Onsager's lower bound for Tl³⁴⁺

Tl³⁴⁺ (silver-like thallium) has 47 electrons and a fixed nucleus, with H = Σᵢ(−½∇ᵢ² − 81/rᵢ) + W (continuum, nonrelativistic, atomic units), where W sums 1/rᵢⱼ over 1081 pairs. Bound its lowest energy E by replacing W with a one-electron potential.

Bounds are rounded outwards (lower ones down, upper ones up). Gaps and percentages come from the printed numbers.

The Hartree–Fock determinant [Kr] 4d¹⁰ 4f ²F° gives E ≤ −18343. Its repulsion, 4562, is a spherical Hartree energy of 4862 less X = 300 for exchange and self-interaction. Dropping W leaves hydrogenic shells with 2, 8, 18 and 19 electrons, so E ≥ −81²(2/2 + 8/8 + 18/18 + 19/32) ≥ −23579.

Smear each electron into a unit cloud ∝ exp(−|x − xᵢ|²/s²). By Newton's theorem two clouds repel by at most 1/rᵢⱼ, and the 47 clouds minus any screening charge σ have positive Coulomb energy, a square that we drop. If σ is a sum of Gaussians with charges q and radii a,

W ≥ Σᵢu(rᵢ) − D,  u(r) = Σq erf(r/√(a² + s²))/r − 1/(√(2π)s),  D = ΣΣqq′/√(π(a² + a′²)).

The electrons are now independent, so E is at least the sum of the 47 lowest levels of −½∇² − 81/r + u, less D. One Gaussian, with q = 40.2, a = 0.15 and s = 0.046, makes u = 40.2 erf(r/√0.024616)/r − 1/(0.046√(2π)) and D = 40.2²/(0.15√(2π)) ≤ 4298.05. Sturm counts bound the levels from below, per electron: 1s² −3001.83, 2s² −562.46, 2p⁶ −556.33, 3s² −171.55, 3p⁶ −164.05, 3d¹⁰ −146.83, 4s² −84.55, 4p⁶ −81.08, 4d¹⁰ −73.80, 4f −62.81, so E ≥ −14718.65 − 4298.05 ≥ −19017.

Mean radii run from 0.019 to 0.40, so let each electron take, at each r, the allowed s that makes u largest. Each row refits the parameters (the first four rows start from the later ones), and its gap is measured from −18343.

Gaussians in σ | total charge | allowed widths | E ≥ | gap | gap/X | seconds
1 | 40.2 | 0.046 | −19017 | 674 | 2.25 | 0.9
3 | 46.9 | 0.04 | −18850 | 507 | 1.69 | 0.6
4 | 47 | 0.025, 0.072 | −18704 | 361 | 1.20 | 0.9
4 | 47 | 0.021, 0.045, 0.11 | −18665 | 322 | 1.07 | 1
1 | 39.3 | all | −18881 | 538 | 1.79 | 0.4
2 | 45.6 | all | −18653 | 310 | 1.03 | 0.6
3 | 46.7 | all | −18630 | 287 | 0.957 | 2
4 | 46.7 | all | −18628 | 285 | 0.950 | 2

Of the first row's gap, more Gaussians alone remove 25%, free widths alone 20%, and both 58%.

With the single width 0.04, (q, a) = (5.5, 0.05), (16.6, 0.12), (24.8, 0.32) gives D ≤ 4551.14 and, per electron, the lower bounds 1s² −2963.56, 2s² −547.43, 2p⁶ −536.03, 3s² −170.01, 3p⁶ −162.42, 3d¹⁰ −145.52, 4s² −75.71, 4p⁶ −72.18, 4d¹⁰ −65.04, 4f −55.60, so E ≥ −14298.40 − 4551.14 ≥ −18850.

The last row's (q, a) = (1.6, 0.018), (5.9, 0.05), (15.9, 0.13), (23.3, 0.33) gives D ≤ 4716.41 (the unrounded sum of self-energies near 56.7, 278, 776, 656 and cross terms near 200, 219, 127, 760, 465, 1179). At a few radii, with one term for each Gaussian and the smeared electron's self-energy last, adding the terms as rounded:

r | best s | u(r) | screened charge 81 − ru
0.01 | 0.013 | 76 + 127 + 137 + 80 − 31 = 389 | 77.1
0.02 | 0.015 | 62 + 122 + 136 + 79 − 27 = 372 | 73.6
0.05 | 0.024 | 31.4 + 94.1 + 129.5 + 78.9 − 16.6 = 317.3 | 65.1
0.1 | 0.038 | 16.0 + 57.6 + 111.9 + 76.8 − 10.5 = 251.8 | 55.8
0.2 | 0.066 | 8.0 + 29.5 + 75.3 + 69.8 − 6.0 = 176.6 | 45.7
0.5 | 0.16 | 3.20 + 11.80 + 31.78 + 44.09 − 2.49 = 88.38 | 36.8
1 | 0.41 | 1.60 + 5.90 + 15.88 + 23.13 − 0.97 = 45.54 | 35.5

Its lowest levels, beside those of the bare nucleus:

subshell | electrons | −81²/2n² | level ≥ | running sum
1s | 2 | −3281 | −2906.70 | −5813.40
2s | 2 | −820 | −535.57 | −6884.54
2p | 6 | −820 | −518.95 | −9998.24
3s | 2 | −365 | −166.47 | −10331.18
3p | 6 | −365 | −158.46 | −11281.94
3d | 10 | −365 | −143.28 | −12714.74
4s | 2 | −205 | −70.54 | −12855.82
4p | 6 | −205 | −66.91 | −13257.28
4d | 10 | −205 | −60.21 | −13859.38
4f | 1 | −205 | −51.52 | −13910.90

So E ≥ −13910.90 − 4716.41 ≥ −18628, and the gap of 285 is 1.6% of the upper bound's size and 6.2% of the repulsion. Deleting each Gaussian in turn, without refitting, costs 56, 328, 913 and 699.

Evaluating each step in the determinant splits the gap (uncertified):

source | first row | last row
smearing | 294.9 | 125.3
square: clouds about their spherical mean | 212.8 | 156.3
square: that mean minus σ | 149.2 | 0.5
the rest: orbital relaxation, mesh and rounding | 17.1 | 2.9

The hole energy, u minus the potential of σ, stands in for exchange. Per electron:

orbital | ⟨r⟩ | s there | exchange | hole energy | ratio
1s | 0.019 | 0.015 | −28.4 | −43.0 | 1.5
2s | 0.079 | 0.032 | −11.8 | −20.4 | 1.7
2p | 0.066 | 0.029 | −11.7 | −22.7 | 1.9
3s | 0.20 | 0.066 | −5.76 | −10.5 | 1.8
3p | 0.19 | 0.063 | −5.62 | −11.1 | 2.0
3d | 0.16 | 0.054 | −5.47 | −11.8 | 2.2
4s | 0.40 | 0.13 | −2.98 | −5.50 | 1.8
4p | 0.40 | 0.13 | −2.81 | −5.59 | 2.0
4d | 0.39 | 0.12 | −2.45 | −5.62 | 2.3
4f | 0.37 | 0.12 | −2.39 | −5.60 | 2.3

Summed over the determinant's electrons, hole energies overshoot exchange by 29, 83, 106 and 57 in shells n = 1, 2, 3 and 4. The gap is 5.8 times the 4f orbital's binding energy, 49.5, far too coarse for ionization energies.